A local average in the hard-core lattice gas on the diamond lattice

The infinite diamond lattice has sites A and B in each cell (x,y,z). The bonds are A–B, A–B(−1,0,0), A–B(0,−1,0), A–B(0,0,−1) and their translates, where a bare letter means cell 0. Each site holds n = 0 or 1 particles. The Boltzmann weight has a factor (1 − nᵢnⱼ) for each bond and (1/3)^nᵢ for each site. Bound ⟨nᵢ⟩ on site B, averaged over the lattice's symmetries, in any periodic Gibbs state.

Bounds are rounded outwards (lower ones down, upper ones up), and the gaps between them come from the printed numbers.

Averaging over lattice symmetries keeps a state Gibbs. In a Gibbs state any finite set of free sites has Boltzmann probabilities given its boundary (the Dobrushin–Lanford–Ruelle equations), but the boundary's distribution is unknown. So any quantity's average lies between its least and greatest conditional mean, and terms that average to zero by symmetry may be added to it first. The tables give these conditional means, with one boundary state for each distinct row of means, and in each ⟨X⟩ is the wanted average. Boundary states that break an exclusion, or leave the free sites no allowed state, cannot occur and are left out.

Let site 0 = A be free, with the boundary 1 = B, 2 = B(−1,0,0), 3 = B(0,−1,0), 4 = B(0,0,−1). Take X = n₀ and Y = (n₁ + n₂ + n₃ + n₄)/4. By symmetry ⟨X⟩ = ⟨Y⟩.
boundary | odds 0:1 | X | Y | X − (1/2)(X − Y) | X − (1/5)(X − Y)
0000 | 3:1 | 1/4 | 0 | 1/8 | 1/5
0001 | 1:0 | 0 | 1/4 | 1/8 | 0.050
0011 | 1:0 | 0 | 1/2 | 0.250 | 0.100
0111 | 1:0 | 0 | 3/4 | 0.375 | 0.150
1111 | 1:0 | 0 | 1 | 0.500 | 1/5
X − (1/2)(X − Y) is least at 0000 and 0001, so ⟨X⟩ ≥ 1/8. X − (1/5)(X − Y) is greatest at 0000 and 1111, so ⟨X⟩ ≤ 1/5.

Let sites 0 = B(−1,0,0) and 1 = A be free, with the boundary 2 = A(−1,0,0), 3 = A(−1,1,0), 4 = A(−1,0,1), 5 = B, 6 = B(0,−1,0), 7 = B(0,0,−1). Take X = (n₀ + n₁)/2, Y = (n₂ + n₃ + n₄ + n₅ + n₆ + n₇)/6, V = (n₀n₅ + n₀n₆ + n₀n₇ + n₁n₂ + n₁n₃ + n₁n₄)/6 and W = (n₂n₃ + n₂n₄ + n₃n₄ + n₅n₆ + n₅n₇ + n₆n₇)/6. By symmetry ⟨X⟩ = ⟨Y⟩ and ⟨V⟩ = ⟨W⟩.
boundary | odds 00:01:10 | X | Y | V | W | X − (3/8)(X − Y) + (1/4)(V − W) | X − (21/83)(X − Y) + (28/83)(V − W)
000000 | 3:1:1 | 1/5 | 0 | 0 | 0 | 1/8 | 0.149
000001 | 3:0:1 | 1/8 | 1/6 | 1/24 | 0 | 0.151 | 149/996
000011 | 3:0:1 | 1/8 | 1/3 | 1/12 | 1/6 | 0.182 | 149/996
000111 | 3:0:1 | 1/8 | 1/2 | 1/8 | 1/2 | 0.172 | 0.093
001001 | 1:0:0 | 0 | 1/3 | 0 | 0 | 1/8 | 0.084
001011 | 1:0:0 | 0 | 1/2 | 0 | 1/6 | 0.146 | 0.070
001111 | 1:0:0 | 0 | 2/3 | 0 | 1/2 | 1/8 | 0
011011 | 1:0:0 | 0 | 2/3 | 0 | 1/3 | 0.167 | 0.056
011111 | 1:0:0 | 0 | 5/6 | 0 | 2/3 | 0.146 | −0.014
111111 | 1:0:0 | 0 | 1 | 0 | 1 | 1/8 | −0.084
X − (3/8)(X − Y) + (1/4)(V − W) is least at 000000, 001001 and two other rows, so ⟨X⟩ ≥ 1/8. X − (21/83)(X − Y) + (28/83)(V − W) is greatest at 000001 and 000011, so ⟨X⟩ ≤ 149/996.

Using every such identity gives a linear program for the boundary states' probabilities. Each row below adds one set of free sites, which replaces any that it contains. Gaps are relative to |⟨nᵢ⟩|, which is 0.141 at the last row's midpoint.
region added | unknowns | ⟨nᵢ⟩ ≥ | ⟨nᵢ⟩ ≤ | gap | time
each single site | 5 | 0.125 | 0.200 | 53% | 0.01 s
B(−1,0,0), A | 13 | 0.125 | 0.149 | 17% | 0.01 s
B(0,−1,0), A(1,−1,0), A | 84 | 0.137 | 0.149 | 8.5% | 0.05 s
B(0,0,−1), A(1,0,−1), A(0,1,−1), A | 208 | 0.1392 | 0.1485 | 6.6% | 0.1 s
B(0,0,−1), A(1,0,−1), B(0,−1,0), A(1,−1,0), A | 1,296 | 0.1394 | 0.1432 | 2.7% | 7 s
B(1,−1,−1), B(0,0,−1), A(1,0,−1), B(0,−1,0), A(1,−1,0), A | 638 | 0.1394 | 0.1432 | 2.7% | 1 s

In row 4, the range is [0.0000, 0.2501] from one region and its own symmetries alone, [0.1323, 0.1485] with identities between single sites and [0.1372, 0.1485] with those between pairs. The largest shifts, in total variation, that each neighbour alone can cause in a site's distribution sum to as much as 4×1/4 = 1.00, so Dobrushin's criterion does not apply. With the weight (1/3)^(nᵢ) changed to w^(nᵢ), row 4 gives [0.0798, 0.0808] at w = 1/8, [0.1068, 0.1099] at w = 1/5, [0.1653, 0.1850] at w = 1/2 and [0.1831, 0.2139] at w = 2/3.